The monomer–dimer gas on the dual bow-tie lattice with two types of bond

The infinite dual bow-tie lattice has sites A, B and C in each cell (r₁,r₂). With a bare letter meaning cell 0, the bonds of type 1 are the translates of A–B, A–B(1,0), B–C and B–C(−1,0); those of type 2 are the translates of A–C(0,−1). Dimers cover bonds, no two sharing a site, with activity 2z on type 1 and z on type 2, where z = 1. Bound the pressure p = lim (ln Z)/N per site.

Bounds are rounded outwards (lower ones down, upper ones up). Gaps and percentages come from the printed numbers.

By Heilmann–Lieb the matching polynomial's roots are real, with squares x ≤ 4×6 = 24, as a path continues along bonds of total weight at most 6. So p is the mean of g(x) = ½ ln(1 + x), whose derivatives alternate in sign. By Godsil, ⟨xᵏ⟩ counts closed walks of length 2k on the tree of self-avoiding paths, each outward step weighted by its activity over z.

From A or C, the paths of 1, 2, … steps weigh 5, 28, 96, 424, 1568, and the closed walks of 2, 4, … steps 5, 5² + 2×2×6 + 4 = 53, 5³ + 2×5×28 + 2×2×6² + 4² + 96 = 661, then 8837 and 122949.
From B, the paths of 1, 2, … steps weigh 8, 24, 128, 416, 1728, and the closed walks of 2, 4, … steps 8, 8² + 4×2×3 = 88, 8³ + 2×8×24 + 4×2×3² + 128 = 1096, then 14584 and 201960.
With one ring of 4 bonds per cell, of total weight 16, the mean first departs from that on the tree of all non-reversing paths at k = 4: 32386/3 − 8×16/3 = 32258/3.

For k = 0, 1, …, the moments mₖ = ⟨xᵏ⟩ begin 1, 6, 194/3, 806, 32258/3, 149286, 6384386/3, 92755058/3. The means of (24 − x)xᵏ begin 18, 238/3, 746, 25774/3, 108778, 4364206/3.

A Gauss, Radau or Lobatto rule replaces the spectrum by a few weighted nodes with the same moments up to order K, fixing none, one or both ends of x's range as nodes. The others are the roots of a polynomial that is orthogonal under the weight which vanishes at those ends. The rule integrates a Hermite interpolant of g, whose remainder has one sign, so rules with a node at 0 give lower bounds and the others upper bounds.
K = 1: Lobatto gives (3/4) g(0) + (1/4) g(24), so p ≥ 0.402.
   Gauss gives g(6), so p ≤ 0.973.
K = 2: Radau gives (43/97) g(0) + (54/97) g(97/9), so p ≥ 0.686.
   Radau gives (486/529) g(119/27) + (43/529) g(24) ≈ 0.7753 + 0.1308, so p ≤ 0.907.
K = 3: Lobatto gives 0.3985 g(0) + 0.5780 g(1119/119) + 0.02354 g(24) ≈ 0 + 0.6769 + 0.0379, so p ≥ 0.714.
   Gauss, from the roots of 129x² − 1881x + 2944, gives 0.6172 g(1.783) + 0.3828 g(12.80) ≈ 0.3159 + 0.5024, so p ≤ 0.819.
K = 4: Radau, from the roots of 92x² − 1743x + 6427, gives 0.2985 g(0) + 0.4231 g(5.015) + 0.2784 g(13.93) ≈ 0 + 0.3796 + 0.3763, so p ≥ 0.755.
   Radau, from the roots of 4013x² − 53697x + 70348, gives 0.5743 g(1.472) + 0.4187 g(11.91) + 0.007020 g(24) ≈ 0.2599 + 0.5355 + 0.0113, so p ≤ 0.807.
K = 5: Lobatto, from the roots of 17587x² − 312270x + 1031819, gives 0.2794 g(0) + 0.40687 g(4.389) + 0.31175 g(13.37) + 0.0019607 g(24) ≈ 0 + 0.343 + 0.415 + 0.003, so p ≥ 0.761.
   Gauss, from the roots of 5755x³ − 131718x² + 732827x − 517728, gives 0.45216 g(0.8242) + 0.3327 g(7.490) + 0.21516 g(14.574) ≈ 0.1359 + 0.3558 + 0.2954, so p ≤ 0.788.
K = 6: Radau, from the roots of 5393x³ − 146554x² + 1124779x − 2100386, gives 0.2295 g(0) + 0.3310 g(2.758) + 0.2695 g(9.412) + 0.1700 g(15.01) ≈ 0 + 0.2191 + 0.3157 + 0.2357, so p ≥ 0.770.
   Radau, from the roots of 864903x³ − 18786992x² + 96639489x − 60128152, gives 0.4289 g(0.7195) + 0.3277 g(6.807) + 0.2428 g(14.20) + 0.0005681 g(24) ≈ 0.1162 + 0.3367 + 0.3304 + 0.0009, so p ≤ 0.785.

Gaps are relative to the last row's midpoint, p ≈ 0.777, and some odd K are skipped.
K | p ≥ | p ≤ | gap/p
6 | 0.770 | 0.785 | 1.9%
7 | 0.7719 | 0.7794 | 0.97%
8 | 0.7748 | 0.7788 | 0.51%
10 | 0.7763 | 0.7775 | 0.15%
12 | 0.77670 | 0.77708 | 0.049%
13 | 0.77673 | 0.77695 | 0.028%
These rules and 13 exact moments took 0.08 s. The Mayer series begins 3 − 97/6 + 403/3 − 16129/12 ≈ −1223, with growing terms. At K = 8, knowing only x ≤ 48 gives p ≤ 0.7791, and having no ceiling p ≤ 0.7794, which multiply the gap by 1.1 and 1.2.

The covered share of the sites is ρ = ⟨zx/(1 + zx)⟩. Its derivatives in x alternate too, and the rules without the top node are Padé approximants. These are the first few.
ρ ≤ 6z/(1 + 6z) ≤ 0.8572
ρ ≥ 54z/(9 + 97z) ≥ 0.5094
ρ ≤ (774z + 2944z²)/(129 + 1881z + 2944z²) ≤ 0.7506
ρ ≥ (1656z + 13526z²)/(276 + 5229z + 19281z²) ≥ 0.6125
ρ ≤ (103590z + 1254454z² + 1553184z³)/(17265 + 395154z + 2198481z² + 1553184z³) ≤ 0.6992
K = 13 gives 0.6681 ≤ ρ ≤ 0.6697. The Bethe approximation, which ignores rings, gives p ≈ 0.7754, and that lies 0.17% of p below the lower bound.